Free energy of the Ising model with couplings of both signs on the NbO net with two types of bond

The infinite NbO net has sites A, B and C in each cell (x,y,z). With a bare letter meaning cell 0, the bonds of type 1 are the translates of A–B, A–B(−1,−1,0), A–C, A–C(−1,0,−1) and B–C(0,1,0); those of type 2 are the translates of B–C(0,0,−1). Each site has a spin + or −, and δᵢⱼ is 1 for equal spins and 0 otherwise. The Boltzmann weight has a factor (1/2)^δᵢⱼ for each bond of type 1 and (5/2)^δᵢⱼ for each bond of type 2. Up to a shift of the energy's zero, that is H = −ΣJσᵢσⱼ with βJ₁ = −0.347 and βJ₂ = 0.458. Z sums these weights on a box of N sites with free boundaries. Bound p = lim (ln Z)/N, which is −βf per site.

Bounds are rounded outwards (lower ones down, upper ones up). Gaps and percentages come from the printed numbers.

Label sublattices by x − y − z mod 3, and give the states +, − independent probabilities (5/6, 1/6) on A₀ and B₁; (3/11, 8/11) on A₁ and A₂; (1/5, 4/5) on B₀ and C₀; (8/15, 7/15) on B₂; (1/2, 1/2) on C₁; (11/13, 2/13) on C₂. By Gibbs–Bogoliubov, p is at least any state's entropy plus its mean log weight, here 0.543025 + 0.627143 ln(1/2) + 0.190085 ln(5/2), so p ≥ 0.2824.

Order the sites by z, then y, then x, then letter, and write the weight as a product of one factor W per site, which depends on that site and on a few earlier ones, its shield. Summing over the last site turns its W into a number R(shield), and so on backwards, so each site multiplies Z by between min R and max R. Moving a positive factor from some sites in one W to their translates in another leaves p unchanged, and can make R more even. Each site is numbered 0, and its shield 1, 2, … is the first k of its list.
A: B(−1,−1,0), C(−1,0,−1), C(0,0,−1), B(0,−1,0), C(0,1,−1), C(−1,0,0), C(0,−1,0), C(1,1,−1), B(−1,0,0), C(−1,1,−1), C(−1,−1,0), B(1,−1,0)
B: A, C(0,0,−1), C(0,1,−1), C(1,1,−1), B(−1,0,0), C(−1,1,−1), C(1,0,−1), C(1,2,−1), C(−1,0,0), B(0,−1,0), C(0,2,−1), C(2,2,−1)
C: A, B(0,−1,0), C(−1,0,0), C(0,−1,0), C(−1,−1,0), B, B(1,−1,0), C(1,−1,0), B(−1,0,0), C(0,0,−1), C(−2,−1,0), C(−1,−2,0)
Shield states are listed up to reversing all spins.

With nothing moved, only the sites that interact with site 0 matter.
A: W = (1/2)^(δ₀₁ + δ₀₂), so R(++) = 1/4 + 1 = 5/4, R(+−) = 2×1/2 = 1.
B: W = (1/2)^δ₀₁ · (5/2)^δ₀₂, so R(++) = 5/4 + 1 = 9/4, R(+−) = 1/2 + 5/2 = 3.
C: W = (1/2)^(δ₀₁ + δ₀₂), so R(++) = 1/4 + 1 = 5/4, R(+−) = 2×1/2 = 1.
Hence 1 × 9/4 × 1 ≤ e^(3p) ≤ 5/4 × 3 × 5/4, and 0.270 ≤ p ≤ 0.515.

At k = 3, move factors from 1,2 of A to 0,3 of B and 1,2 of B to 0,3 of A.
A: W = (1/2)^(δ₀₁ + δ₀₂) · (6/7)^δ₁₂ · (4/5)^δ₀₃, so R(+++) = 6/35 + 6/7 = 36/35, R(++−) = R(+−+) = R(+−−) = 3/14 + 24/35 = 9/10.
B: W = (1/2)^δ₀₁ · (5/2)^δ₀₂ · (7/6)^δ₀₃ · (5/4)^δ₁₂, so R(+++) = 175/96 + 5/4 = 295/96, R(++−) = 25/16 + 35/24 = 145/48, R(+−+) = 7/12 + 5/2 = 37/12, R(+−−) = 1/2 + 35/12 = 41/12.
C: W = (1/2)^(δ₀₁ + δ₀₂), so R(+++) = R(++−) = 1/4 + 1 = 5/4, R(+−+) = R(+−−) = 2×1/2 = 1.
Hence 9/10 × 145/48 × 1 ≤ e^(3p) ≤ 36/35 × 41/12 × 5/4, and 0.333 ≤ p ≤ 0.494.

At k = 4, move factors from 1,2 of A to 0,3 of B; 3,4 of A to 3,0 of B; 2,3 of A to 3,0 of C; 1,2 of B to 0,3 of A and 1,2 of C to 0,4 of A.
A: W = (1/2)^(δ₀₁ + δ₀₂) · (7/8)^(δ₁₂ − δ₃₄) · (14/15)^δ₂₃ · (3/4)^δ₀₃ · (5/4)^δ₀₄, so R(++++) = 553/480, R(+++−) = 1127/960, R(++−+) = 35/128 + 21/32 = 119/128, R(++−−) = 1/4 + 15/16 = 19/16, R(+−++) = 31/28, R(+−+−) = 1, R(+−−+) = 14/15, R(+−−−) = 31/30.
B: W = (1/2)^δ₀₁ · (5/2)^δ₀₂ · (4/3)^δ₁₂, and R = 5/3 + 4/3 = 3 always.
C: W = (1/2)^(δ₀₁ + δ₀₂) · (15/14)^δ₀₃ · (4/5)^δ₁₂, so R(++++) = R(+++−) = 3/14 + 4/5 = 71/70, R(++−+) = R(++−−) = 1/5 + 6/7 = 37/35, and otherwise R = 29/28.
Hence 119/128 × 3 × 71/70 ≤ e^(3p) ≤ 19/16 × 3 × 37/35, and 0.346 ≤ p ≤ 0.443.

Next, arbitrary moved factors are optimized for each side separately, the lower one by a local search. The upper bound is then the Markov entropy decomposition, which replaces the entropy per site by that of a site given its shield. Gaps are relative to Δ = p − 0.2682, the gain over uniformly random states, which is 0.131 at the midpoint of the best bounds.
k | shield states | p ≥ | p ≤ | gap/Δ | time
2 | 6 | 0.270 | 0.515 | 187% | 0.04 s
3 | 12 | 0.336 | 0.478 | 108% | 0.05 s
4 | 24 | 0.373 | 0.426 | 40% | 0.06 s
5 | 48 | 0.376 | 0.423 | 36% | 0.1 s
6 | 96 | 0.381 | 0.417 | 27% | 0.1 s
8 | 384 | 0.387 | 0.412 | 19% | 0.2 s
10 | 1,536 | 0.390 | 0.407 | 13% | 0.8 s
12 | 6,144 | 0.393 | 0.405 | 9.2% | 4 s

Adding B(0,−1,0) for A, C(1,1,−1) for B and C(0,−1,0) for C at k = 4 divides the gap by 2.7, while adding C(0,1,−1) for A, B(−1,0,0) for B and C(−1,−1,0) for C at k = 5 removes 11% of it. The table's lower bounds first beat the product state's at k = 3. The Bethe approximation, 0.4002, is not excluded by the bounds. At k = 8, the upper bound is 0.515 with nothing moved, no better with one-site factors and 0.412 with pairs, as with all factors.

The local distribution that attains the k = 12 upper bound has, uncertified, ⟨δᵢⱼ⟩ = 0.321 on type 1 and ⟨δᵢⱼ⟩ = 0.724 on type 2, against 0.376 and 0.570 in the product state. With the weight (5/2)^(δᵢⱼ) changed to w^(δᵢⱼ), w = 5/3 gives p ≤ 0.313 and w = 15/4 gives p ≤ 0.508. As p is convex in ln w, with slope (1/3)⟨δᵢⱼ⟩ on type 2, chords to p ≥ 0.393 prove 0.59 ≤ ⟨δᵢⱼ⟩ ≤ 0.86, averaged over bonds of type 2.